A sum of squares for a cluster–Ising model on an infinite chain of period two

Each site has a spin ½ with Pauli matrices X, Y, Z, and a string is a product of these. H is the sum of h over all shifts of the site numbers by multiples of 2. Enclose the ground-state energy per cell, e₀, for
  (a) h = −2Z₂X₃Z₄ − 2Z₁X₂Z₃ − 3Z₁Z₂ − 2Z₂Z₃
  (b) h = −Z₂X₃Z₄ − Z₁X₂Z₃ + X₁X₂ + X₂X₃

Bounds are rounded outwards (lower ones down, upper ones up). Unless stated otherwise, percentages come from the rounded numbers as printed.

(a) Giving each term its own lowest eigenvalue, e₀ ≥ −9. The aim is to write the energy as a constant plus squares A†A, whose means cannot be negative. H is unchanged by shifts. Average the ground state over them, and write ≃ between operators that then have equal means. In A†A, two strings with real coefficients leave a cross term only if they commute, and a relative factor i reverses that. Take
  A₁ = 10 − 4Z₄Z₅ − 5Z₄Z₆ − 3Z₂X₄Z₅ − 4Z₂Y₃Y₄Z₅
    A₁² = 166 − 80Z₄Z₅ − 100Z₄Z₆ − 60Z₂X₄Z₅ − 80Z₂Y₃Y₄Z₅ + 40Z₅Z₆ ≃ 166 − 80Z₂Z₃ − 100Z₂Z₄ − 60Z₂X₄Z₅ − 80Z₂Y₃Y₄Z₅ + 40Z₁Z₂
  A₂ = 8 − 3Z₂X₃Z₄ − 2Z₂Z₃ − 3Z₃X₄Z₅ − 5Z₃Z₄
    A₂² = 111 − 48Z₂X₃Z₄ − 32Z₂Z₃ − 48Z₃X₄Z₅ − 80Z₃Z₄ + 18Z₂Y₃Y₄Z₅ + 12Z₂X₄Z₅ + 20Z₂Z₄ ≃ 111 − 48Z₂X₃Z₄ − 32Z₂Z₃ − 48Z₁X₂Z₃ − 80Z₁Z₂ + 18Z₂Y₃Y₄Z₅ + 12Z₂X₄Z₅ + 20Z₂Z₄
Let W = A₁² + 5A₂², and compare it with the energy term by term:
operator | coefficient in W | in 120h
Z₂X₃Z₄ | 5·(−48) = −240 | −240
Z₁X₂Z₃ | 5·(−48) = −240 | −240
Z₁Z₂ | 40 + 5·(−80) = −360 | −360
Z₂Z₃ | −80 + 5·(−32) = −240 | −240
Z₂Z₄ | −100 + 5·20 = 0 | 0
Z₂X₄Z₅ | −60 + 5·12 = 0 | 0
Z₂Y₃Y₄Z₅ | −80 + 5·18 = 10 | 0
1 | 166 + 5·111 = 721 | 0
So 120h ≃ W − 721 − 10Z₂Y₃Y₄Z₅. As ⟨W⟩ ≥ 0 and no string's mean exceeds 1 in size, e₀ ≥ (−721 − 10)/120 = −731/120 ≥ −6.0917.

For an upper bound, take the state (unnormalized, with Z = 1 on ↑), repeated every two sites:
  6|↑↑⟩ + |↑↓⟩ + |↓↑⟩ on sites 2 and 3, with ⟨Z₂⟩ = ⟨Z₃⟩ = 18/19, ⟨X₂Z₃⟩ = ⟨Z₂X₃⟩ = 6/19, ⟨Z₂Z₃⟩ = 17/19
A term's mean is the product of its parts' means in the blocks. This gives ⟨h⟩ = −2·(6/19)·(18/19) − 2·(18/19)·(6/19) − 3·(18/19)·(18/19) − 2·(17/19) = −2050/361 ≤ −5.6786.

Hence −6.0917 ≤ e₀ ≤ −5.6786, a gap of 7.3% of the trial energy's depth below the spectrum's mean (at 0). A ring of 12 sites gives −5.848 (uncertified). Of the unrounded lower bound's slack in that ring, in shares rounded to add up, the squares in turn hold 44%, 33%, and the leftover terms 23%.

(b) Term by term, e₀ ≥ −4. Average as before. Take
  A₁ = 10 − 3Z₂X₃Z₄ − 5Z₁X₂Z₃ + 3X₂X₃ + 5X₃X₄
    A₁² = 168 − 60Z₂X₃Z₄ − 100Z₁X₂Z₃ + 60X₂X₃ + 100X₃X₄ + 30Z₁Y₂Y₃Z₄ + 30X₂X₄ ≃ 168 − 60Z₂X₃Z₄ − 100Z₁X₂Z₃ + 60X₂X₃ + 100X₁X₂ + 30Z₁Y₂Y₃Z₄ + 30X₂X₄
  A₂ = 3 − Z₂X₃Z₄ + X₄X₅ − X₄X₆ − Z₁Y₂Y₃Z₄
    A₂² = 13 − 6Z₂X₃Z₄ + 6X₄X₅ − 6X₄X₆ − 6Z₁Y₂Y₃Z₄ + 2Z₁X₂Z₃ − 2X₅X₆ ≃ 13 − 6Z₂X₃Z₄ + 6X₂X₃ − 6X₂X₄ − 6Z₁Y₂Y₃Z₄ + 2Z₁X₂Z₃ − 2X₁X₂
Let W = A₁² + 5A₂²:
operator | in W | in 90h
Z₂X₃Z₄ | −60 + 5·(−6) = −90 | −90
Z₁X₂Z₃ | −100 + 5·2 = −90 | −90
X₁X₂ | 100 + 5·(−2) = 90 | 90
X₂X₃ | 60 + 5·6 = 90 | 90
Z₁Y₂Y₃Z₄ | 30 + 5·(−6) = 0 | 0
X₂X₄ | 30 + 5·(−6) = 0 | 0
1 | 168 + 5·13 = 233 | 0
So 90h ≃ W − 233. As ⟨W⟩ ≥ 0, e₀ ≥ −233/90 ≥ −2.5889.

For an upper bound, start from the uniform mixture with X₁X₂ = X₂X₃ = X₃X₄ = X₄X₅ = −1, repeated every four sites. With c = cos θ and s = sin θ, U = exp(iθG/2) has U†PU = cP + i·sPG if P anticommutes with G. Apply U, with all its repeats, in turn for
  G = Z₄Y₆, c₁ = 24/25, s₁ = −7/25
  G = Y₂Z₄, c₂ = 40/41, s₂ = −9/41
  G = Z₃Y₅, c₃ = 40/41, s₃ = −9/41
Only products of the fixed strings have nonzero means in the starting state, so ⟨Z₂X₃Z₄⟩ = −c₁s₂c₃ = 1728/8405, ⟨Z₁X₂Z₃⟩ = 0, ⟨X₁X₂⟩ = ⟨X₂X₃⟩ = ⟨X₃X₄⟩ = ⟨X₄X₅⟩ = −c₁c₂c₃ = −1536/1681, ⟨Z₄X₅Z₆⟩ = −s₁c₂c₃ = 448/1681, ⟨Z₃X₄Z₅⟩ = −c₁c₂s₃ = 1728/8405. The terms of h and of its shift by 2 give e₀ ≤ [−1728/8405 − 1536/1681 − 1536/1681 − 448/1681 − 1728/8405 − 1536/1681 − 1536/1681]/2 ≤ −2.1663.

Hence −2.5889 ≤ e₀ ≤ −2.1663, a gap of 20% of the trial energy's depth below the spectrum's mean (at 0). A ring of 12 sites gives −2.349. The squares hold 69%, 31%.